⁹³Zr in the d5/2–s1/2–d3/2–g7/2 shell model with a contact force, spin 1/2

⁹³Zr is modelled as three neutrons outside an inert ⁹⁰Zr core, in the finite basis of the orbits 1d5/2, 2s1/2, 1d3/2 and 0g7/2 at ε = 0, 1.2, 2 and 2.2 MeV. They interact only through the contact force −C b³ δ(r₁ − r₂), for oscillator orbitals of length b, with C = 50 MeV. Bound E, the lowest of the 12 levels with spin I = 1/2.

Bounds are rounded outwards (lower ones down, upper ones up). Gaps come from the printed numbers.

Some diagonal elements of the interaction V, in MeV:
d5/2–d5/2, J = 0, 2, 4: −1.75, −0.40, −0.17
d5/2–s1/2, J = 2, 3: −0.45, 0
d5/2–d3/2, J = 1…4: 0, −0.20, 0, −0.67
s1/2–s1/2, J = 0: −1.60
s1/2–d3/2, J = 1, 2: 0, −0.30
d3/2–d3/2, J = 0, 2: −1.17, −0.23
Between J = 0 pairs in d5/2, s1/2, d3/2, g7/2, V ≈ [−1.75, −0.65, −1.43, −0.91; −0.65, −1.60, −0.53, −0.46; −1.43, −0.53, −1.17, −0.74; −0.91, −0.46, −0.74, −1.91].

Average over all determinants of (d5/2)³. Pair counts times means of the unrounded V are 3·(−0.350) for d5/2–d5/2. With Σε = 0, this centroid, taken without regard to spin, is −1.05.

H is the sum over 3 pairs of V + (ε₁ + ε₂)/2, whose lowest eigenvalues are at least −3.115 (J = 0), −0.816 (J = 2), −0.350 (J = 4) and −0.147 (J = 0). So E ≥ 3·(−3.115) ≥ −9.35. By Sasaki's bound one pair state holds at most (3 − 1)/2 = one pair, so filling the multiplets gives E ≥ 1·(−3.115) + 2·(−0.816) ≥ −4.75.

Minimizing ⟨H⟩ over two-body density matrices that obey necessary conditions gives a lower bound. Coupled to good angular momentum, the matrix has 94 entries, with ⟨I²⟩ = 3/4. D, Q and G require ⟨O†O⟩ ≥ 0 for O = aa, a†a† and a†a, and T1 and T2 require ⟨O†O + OO†⟩ ≥ 0 for a†a†a† and a†a†a, in blocks labelled by the rank of O. Where a row's optimum clearly violates a block not yet imposed, one is named.
conditions | blocks, largest size | E ≥ | gap | violated eigenvalue | time
D | 7, 8 | −6.95 | 132% | G(1): −0.21 | 20 ms
DQ | 14, 8 | −6.95 | 132% | G(1): −0.21 | 30 ms
DG | 15, 13 | −3.85 | 56% | T2(1/2): −0.0076 | 60 ms
DQG | 22, 13 | −3.85 | 56% | T2(1/2): −0.0076 | 60 ms
+T1 | 31, 28 | −3.85 | 56% | T2(1/2): −0.0076 | 0.2 s
+T2 | 41, 89 | −3.82 | 55% | – | 2 s
From above, diagonalization (145 states, 20 ms) gives −1.59. So −3.82 ≤ E ≤ −1.59 MeV, with the lower bound from the +T2 row, whose own certificate isn't printed. Gaps to that upper bound are shares of 4.06 MeV, the depth of V's lowest eigenvalue.

In the trial state, the DQG certificate's squares make up its gap of 2.26 MeV (G 98%, D 2%). Of its 8 G blocks, these matter most. Listed, from unrounded values, are the lowest eigenvalue at the DQ optimum, the MeV lost if the block is dropped, its squares' value in the trial state, and the main transitions in its leading square.
block | eigenvalue | loss | value | transitions
(1) | −0.21 | 0.67 | 0.98 | 54% g7/2→g7/2, 19% d5/2→d5/2, 11% d3/2→d5/2
(3) | −0.20 | 0.24 | 0.30 | 87% g7/2→g7/2, 5% g7/2→d3/2
(2) | −0.20 | 0.010 | 0.86 | 28% d3/2→d5/2, 14% d3/2→s1/2, 13% g7/2→d5/2

The orbits' occupations (uncertified), and the number of pairs in the fullest J = 0 state:
optimum | d5/2 | s1/2 | d3/2 | g7/2 | pairs
DQ | 1.67 | 0.42 | 0.43 | 0.49 | 2.41
DQG | 2.39 | 0.19 | 0.26 | 0.16 | 1.32
+T1 | 2.39 | 0.19 | 0.26 | 0.16 | 1.32
+T2 | 2.39 | 0.19 | 0.26 | 0.16 | 1.32
diagonalization | 1.76 | 0.99 | 0.16 | 0.09 | 0.99

The lowest level of each of these spins, with the same H, has these two lower bounds and upper bound:
I | DQG | +T2 | E ≤
1/2 | −3.85 | −3.82 | −1.59
3/2 | −3.72 | −3.61 | −1.31
5/2 | −3.42 | −3.23 | −2.47
7/2 | −2.95 | −2.68 | −0.61
9/2 | −2.31 | −1.95 | −0.85
11/2 | −1.44 | −1.04 | 0.73
13/2 | −0.28 | 0.05 | 1.57
These figures can't order I = 1/2, 3/2 or 7/2 against I = 5/2. Above the I = 5/2 level, I = 9/2 lies at 0.52 to 2.38, I = 11/2 lies at 1.43 to 3.96 and I = 13/2 lies at 2.52 to 4.80 MeV.